Critical couplings of the finite-range well r⁶(1 − r) in four dimensions, from Birman–Schwinger traces

In the continuum in four dimensions, H = −∇² − g v(r) (ħ = 1, mass ½), with v(r) = r⁶(1 − r) for r < 1 and v = 0 beyond. Bound states with ℓ = 0 appear at couplings g₁ < g₂ < …. Bound the first two from the sums Tₙ = Σⱼ gⱼ⁻ⁿ, then repeat for ℓ = 1 and for ℓ = 2.

Bounds are rounded outwards (lower ones down, upper ones up). Percentages come from the printed numbers.

At zero energy the radial function is f, with f″ + 3f′/r = −g v f and f(0) = 1. It joins 1/r² at r = 1 when the Jost function D(g) = f(1) + f′(1)/2 vanishes. In f = Σ(−g)ⁿfₙ, with f₀ = 1, the step from v fₙ to fₙ₊₁ turns r^p into r^(p+2)/((p + 2)(p + 4)). With D = Σ(−g)ⁿdₙ, so that dₙ₊₁ = ∫₀¹ r v fₙ dr/2:

v f₀ = r⁶ − r⁷
f₁ = r⁸/80 − r⁹/99
d₁ = 1/16 − 1/18 = 1/144 ≈ 0.006944444
v f₁ = r¹⁴/80 − 179r¹⁵/7920 + r¹⁶/99
f₂ = r¹⁶/23040 − 179r¹⁷/2558160 + r¹⁸/35640
d₂ = 1/2560 − 179/269280 + 1/3564 = 251/38776320 ≈ 6.473023×10⁻⁶
d₃ ≈ 2.328825×10⁻⁹, d₄ ≈ 4.425094×10⁻¹³

Decimals are shown rounded, and later steps use unrounded values. D is the determinant Π(1 − g/gⱼ) of a positive kernel, so T₁ = d₁, T₂ = d₁T₁ − 2d₂, and so on by Newton's identities:

T₂ = 1/20736 − 251/19388160 = 19/538560 ≈ 0.00003527926
T₃ = 19/77552640 − 251/5583790080 + 240893/34479903744000 = 9/43472000 ≈ 2.070298×10⁻⁷
T₄ ≈ 1.437707×10⁻⁹ − 2.283635×10⁻¹⁰ + 1.617240×10⁻¹¹ − 1.770038×10⁻¹² ≈ 1.223746×10⁻⁹

Positivity means Tₙ^(−1/n) < g₁ < Tₙ₋₁/Tₙ. By Bonferroni's inequalities, the first zero of D cut off at order n is a lower bound for odd n and an upper one for even n. A validated node count gives 169.07640 < g₁ < 169.07641, and brackets give each printed bound's relative error, from the middle of that interval.

n | Tₙ^(−1/n) | Tₙ₋₁/Tₙ | zero at order n
1 | 144 (15%) | none | 144 (15%)
2 | 168.36 (0.42%) | 197 (17%) | 171.4 (1.4%)
3 | 169.039 (0.022%) | 170.5 (0.84%) | 169.004 (0.043%)
4 | 169.0741 (0.0014%) | 169.18 (0.061%) | 169.0779 (0.00088%)

Four traces also define a 2×2 Ritz problem, (T₁ − gT₂)(T₃ − gT₄) = (T₂ − gT₃)², or g² − 3834.137g + 619819.3 = 0. Its roots G₁ ≈ 169.118 and G₂ ≈ 3665.02 give g₁ ≤ 169.118, 2.5 times closer than T₃/T₄, and g₂ ≤ 3666. Taking G₂⁻⁴ ≈ 5.54×10⁻¹⁵ out of T₄ gives g₁ ≥ 169.0743, barely above 169.0741. Taking G₁⁻² ≈ 0.000034964 out of T₂ gives g₂ ≥ 1781, which is 10% below the node count's g₂ ≈ 1983.7.

For ℓ = 1, the divisor is (p + 2)(p + 6) and D = f(1) + f′(1)/4:
v f₀ = r⁶ − r⁷
f₁ = r⁸/96 − r⁹/117
d₁ = 1/32 − 1/36 = 1/288 ≈ 0.003472222
v f₁ = r¹⁴/96 − 71r¹⁵/3744 + r¹⁶/117
f₂ = r¹⁶/30720 − 71r¹⁷/1336608 + r¹⁸/46332
d₂ = 1/6144 − 71/254592 + 1/8424 = 95/36661248 ≈ 2.591292×10⁻⁶
d₃ ≈ 8.191563×10⁻¹⁰, d₄ ≈ 1.422153×10⁻¹³
T₂ = 1/82944 − 95/18330624 = 7/1018368 ≈ 6.873743×10⁻⁶
T₃ = 7/293289984 − 95/10558439424 + 3246623/1321124732928000 = 1039/59963904000 ≈ 1.732709×10⁻⁸
T₄ ≈ 6.0163509×10⁻¹¹ − 1.7811876×10⁻¹¹ + 2.844293×10⁻¹² − 5.68861×10⁻¹³ ≈ 4.462707×10⁻¹¹
Then g² − 5493.122g + 1978756 = 0, so 386.904 ≤ g₁ ≤ 387.57 and, from T₂, 2149 ≤ g₂ ≤ 5106.

For ℓ = 2, the divisor is (p + 2)(p + 8) and D = f(1) + f′(1)/6:
v f₀ = r⁶ − r⁷
f₁ = r⁸/112 − r⁹/135
d₁ = 1/48 − 1/54 = 1/432 ≈ 0.002314815
v f₁ = r¹⁴/112 − 247r¹⁵/15120 + r¹⁶/135
f₂ = r¹⁶/39424 − 247r¹⁷/5911920 + r¹⁸/58320
d₂ = 1/10752 − 247/1542240 + 1/14580 = 319/222082560 ≈ 1.436403×10⁻⁶
d₃ ≈ 4.040203×10⁻¹⁰, d₄ ≈ 6.445577×10⁻¹⁴
T₂ = 1/186624 − 319/111041280 = 23/9253440 ≈ 2.485562×10⁻⁶
T₃ = 23/3997486080 − 319/95939665920 + 9561511/7888639030272000 = 419/115088688000 ≈ 3.640671×10⁻⁹
T₄ ≈ 8.427478×10⁻¹² − 3.570268×10⁻¹² + 9.352322×10⁻¹³ − 2.578231×10⁻¹³ ≈ 5.534619×10⁻¹²
Then g² − 7492.684g + 4479592 = 0, so 651.98 ≤ g₁ ≤ 655.2 and, from T₂, 2533 ≤ g₂ ≤ 6838.

In these two cases node counts give g₁ ≈ 386.958 and 652.32, and g₂ ≈ 2498.6 and 3058.2, so g₂/g₁ goes from 11.7 to 6.46 and 4.69. Bargmann's 1/T₁ now falls short of g₁ by 26% and 34%, and T₂^(−1/2) by 1.4% and 2.8%. Since 655.2 < 1781, the first ℓ = 2 level binds before the second ℓ = 0 level.